Bound states of a network with eight attractive vertices and four leads

The wires are AB, CF, GI, HK, JK of length 1; AC, CD, CE, DG, EH, HJ of length 2. Half-infinite leads start at B, C, E and H. A continuous ψ has the energy ∫ψ′² + Σαψ(vertex)², with α = −1 at A, B, D, E, G, I, J and K; α = 0 at C, F and H. Count the levels λ = −κ² below the continuum, and bound them.

Bounds on λ and κ are rounded outwards (lower ones down, upper ones up), and for the supersolution κ coth κℓ is rounded down and κ/sinh κℓ up. Percentages and factors come from the printed bounds, and are rounded up.

For given vertex values, named after the vertices, the least energy is approached with ψ linear on the wires and nearly constant on the leads:

A²/2 + 5C²/2 + F² + G²/2 + 2H² + J²/2 + K² − 2AB − AC − CD − CE − 2CF − DG − EH − 2GI − HJ − 2HK − 2JK
= (F − C)² + (1/2)(A − 2B − C)² − 2(B + C/2)² + (3/2)(C − D/3 − E/3)² − (1/6)(D + E + 3G)² + 2(G + E/4 − I/2)² − (1/2)(I − E/2)² + (1/2)(J − H − 2K)² − (K + 2H)² + (11/2)(H − E/11)² − (1/22)E².

With five negative squares, there are exactly five negative levels.

Cutting every wire at its midpoint lowers all levels, and forcing ψ = 0 at a vertex's neighbours raises the lowest. Either way, each attractive vertex is left at the centre of a star, whose κ solves one equation.

vertex | cut star | pinned star
A, G, J | κ[tanh(κ/2) + tanh(κ)] = 1, κ ≤ 0.888 | unbound: Σ1/ℓ = 3/2 ≥ 1
B | κ[1 + tanh(κ/2)] = 1, κ ≤ 0.739 | unbound: Σ1/ℓ = 1 ≥ 1
D | κ[2 tanh(κ)] = 1, κ ≤ 0.772 | unbound: Σ1/ℓ = 1 ≥ 1
E | κ[1 + 2 tanh(κ)] = 1, κ ≤ 0.514 | unbound: Σ1/ℓ = 1 ≥ 1
I | κ[tanh(κ/2)] = 1, κ ≤ 1.544 | unbound: Σ1/ℓ = 1 ≥ 1
K | κ[2 tanh(κ/2)] = 1, κ ≤ 1.044 | unbound: Σ1/ℓ = 2 ≥ 1

So λ₁ ≥ −2.39. No pinned star binds, though the network does.

For given vertex values, the least energy plus κ²∫ψ² is a quadratic form. Its matrix Q has the diagonal α + κ×(leads) + Σκ coth κℓ and the off-diagonals −κ/sinh κℓ. At κ = 1.17, (κ coth κℓ, κ/sinh κℓ) is (1.419, 0.804) for ℓ = 1; (1.191, 0.228) for ℓ = 2. Rounded down and applied to (1, 1, 1, 5, 1, 1, 26, 1, 50, 1, 1), Q gives

A: 1.610×1 − 0.804×1 − 0.228×1 = 0.578
B: 1.589×1 − 0.804×1 = 0.785
C: 6.162×1 − 0.228×(1 + 5 + 1) − 0.804×1 = 3.762
D: 1.382×5 − 0.228×(1 + 26) = 0.754
E: 2.552×1 − 0.228×(1 + 1) = 2.096
F: 1.419×1 − 0.804×1 = 0.615
G: 1.610×26 − 0.228×5 − 0.804×50 = 0.52
H: 4.971×1 − 0.228×(1 + 1) − 0.804×1 = 3.711
I: 0.419×50 − 0.804×26 = 0.046
J: 1.610×1 − 0.228×1 − 0.804×1 = 0.578
K: 1.838×1 − 0.804×(1 + 1) = 0.23

Such a positive vector with no negative row (a supersolution) makes Q positive semidefinite, so λ₁ ≥ −1.3689. In general Q has one negative pivot for each level below −κ². Take the pivots from A to K.

At κ = 1.164 they are 1.60, 1.17, 6.09, 1.36, 2.53, 1.31, 1.56, 4.93, 0.00054, 1.59, 1.25, and at 1.163 the negative one is I's −0.00088, so −1.3549 ≤ λ₁ ≤ −1.3525.
At κ = 0.727 they are 0.981, 0.040, 1.39, 0.529, 1.24, 0.397, 0.657, 3.39, −1.11, 0.943, 0.0031, and at 0.726 the negative ones are I's −1.8 and K's −0.0069, so −0.5286 ≤ λ₂ ≤ −0.5270.
At κ = 0.725 they are 0.979, 0.034, 0.875, 0.471, 1.15, −0.308, 1.06, 3.46, −0.628, 0.942, 0.0088, and at 0.724 the negative ones are F's −2.3, I's −0.81 and K's −0.0015, so −0.5257 ≤ λ₃ ≤ −0.5241.
At κ = 0.312 they are 0.596, −1.28, 3.13, 0.056, 0.281, −0.051, 67.2, 1.87, −0.027, 0.674, 0.414, and at 0.311 the negative ones are B's −1.3, F's −0.073, I's −0.033 and K's −0.0073, so −0.09735 ≤ λ₄ ≤ −0.09672.
At κ = 0.0404 they are 0.502, −1.95, 2.55, −0.095, 0.045, 1.01, −3.65, 5.22, −0.185, 0.573, 0.0019, and at 0.0403 the negative ones are B's −2.0, D's −0.095, G's −3.7, I's −0.18 and K's −0.0019, so −0.0016322 ≤ λ₅ ≤ −0.0016240.

Against those upper bounds, κ² of the deepest cut stars overstates the binding energies by at most 77%, a factor of 2.1, 51%, a factor of 8.2 and a factor of 486, and the supersolution, with κ set just above the numerical ground state's, overstates the first by at most 1.3%.

With R the inverse of the zero-energy form's matrix, changing one α by −1/Rᵥᵥ makes that form singular, and a level passes through zero.

vertex | α | Rᵥᵥ | the count becomes
A | −1 | 0 | 5 for every α
B | −1 | −1/2 | 4 for α ≥ 1
C | 0 | 0 | 5 for every α
D | −1 | −28 | 4 for α ≥ −27/28 ≈ −0.964
E | −1 | −22 | 4 for α ≥ −21/22 ≈ −0.955
F | 0 | 1 | 6 for α < −1
G | −1 | 0 | 5 for every α
H | 0 | 0 | 5 for every α
I | −1 | −15/2 | 4 for α ≥ −13/15 ≈ −0.867
J | −1 | −2 | 4 for α ≥ −1/2
K | −1 | −1 | 4 for α ≥ 0